A stack of four layers of electrons and holes

Fermions with the Coulomb interaction fill parallel planes, each with density 1/(πr_s²) and a neutralizing background in that plane, with no tunnelling. In Hartree units, we bound the ground-state energy per particle, ε, for d = 15, 50 and 80.

Layer | Height z | Charge | r_s | Flavours | Principal masses
1 | 0 | −1 | 40 | 1 | 5, 25
2 | d | −1 | 30 | 4 | 1, 4
3 | 2d | 1 | 40 | 2 | 1
4 | 4d | −1 | 30 | 4 | 2

Bounds on ε are rounded outwards (lower ones down, upper ones up). Gaps and the trial's gain come from the printed numbers.

A layer with ν flavours has kinetic energy at least t = 1/(ν m r_s²), and its Fermi sea has the exchange energy −8/(3π√ν r_s), with m the masses' geometric mean and exchange reduced by the ellipse. From above, each layer is independently a sea, a polarized sea or a crystal (a polarized determinant of Gaussians on a triangular lattice). Let x be its share of the particles.

Layer | Share x | t | Exchange | Best state | Kinetic | Potential
1 | 9/50 | 0.0000559 | −0.0204 | crystal | 0.000649 | −0.02706
2 | 16/50 | 0.000139 | −0.0137 | crystal | 0.00228 | −0.03470
3 | 9/50 | 0.000312 | −0.0150 | crystal | 0.00205 | −0.02602
4 | 16/50 | 0.000139 | −0.0141 | crystal | 0.00212 | −0.03502
So Σxt = 0.000155 and ε ≤ −0.0299.

From below (Onsager, Lieb–Narnhofer), smear each charge of layer i, and its background, over a ball of radius Rᵢ, and let zᵢⱼ be the layers' distances. By Newton's theorem that can only lower repulsion, and leaves attraction alone if Rᵢ + Rⱼ ≤ zᵢⱼ. The smeared energy is positive, once the self-energies 3x/(5R) are added. A sheet's potential is −2πn|z|, so unsmearing the backgrounds costs xᵢ⟨|zᵢⱼ + h − h′| − zᵢⱼ⟩/r_s,j² for each ordered pair of layers, h and h′ being heights in their balls. Within a layer that's 18xR/(35r_s²). For hollow shells 3/5 and 18/35 become 1/2 and 2/3.

d = 15 | 1 | 2 | 3 | 4
R | 23.6 | 8.6 | 6.4 | 23.6
R/r_s | 0.59 | 0.29 | 0.16 | 0.79
self-energy | 0.004576 | 0.022326 | 0.016875 | 0.008136
own background | 0.001365 | 0.001573 | 0.000370 | 0.004315
Opposite charges about touch for 1–3 (23.6 + 6.4 ≤ 30), 2–3 (8.6 + 6.4 ≤ 15) and 3–4 (6.4 + 23.6 ≤ 30). The overlap 1–2 (23.6 + 8.6 > 15) costs 0.000318. So ε ≥ 0.000155 − 0.051913 − 0.007623 − 0.000318, which certifies −0.0597.

d = 50 | 1 | 2 | 3 | 4
R | 42 | 25 | 25 | 32
R/r_s | 1.1 | 0.83 | 0.63 | 1.1
self-energy | 0.002571 | 0.007680 | 0.004320 | 0.006000
own background | 0.002430 | 0.004571 | 0.001446 | 0.005851
Opposite charges about touch for 2–3 (25 + 25 ≤ 50). The overlap 1–2 (42 + 25 > 50) costs 0.000016. So ε ≥ 0.000155 − 0.020571 − 0.014298 − 0.000016, which certifies −0.0348.

d = 80 | 1 | 2 | 3 | 4
R | 43 | 32 | 43 | 32
R/r_s | 1.1 | 1.1 | 1.1 | 1.1
self-energy | 0.002512 | 0.006000 | 0.002512 | 0.006000
own background | 0.002488 | 0.005851 | 0.002488 | 0.005851
No two layers' balls overlap. So ε ≥ 0.000155 − 0.017024 − 0.016678, which certifies −0.0336.

ε ≥ | d = 15 | d = 50 | d = 80
equal shells | −0.0712 (R = 7.5) | −0.0355 (R = 25) | −0.0352 (R = 28)
unequal shells | −0.0538 | −0.0352 | −0.0349
unequal balls | −0.0597 | −0.0348 | −0.0336
best gap/0.0301, the trial's gain over Σxt | 79% | 16% | 12%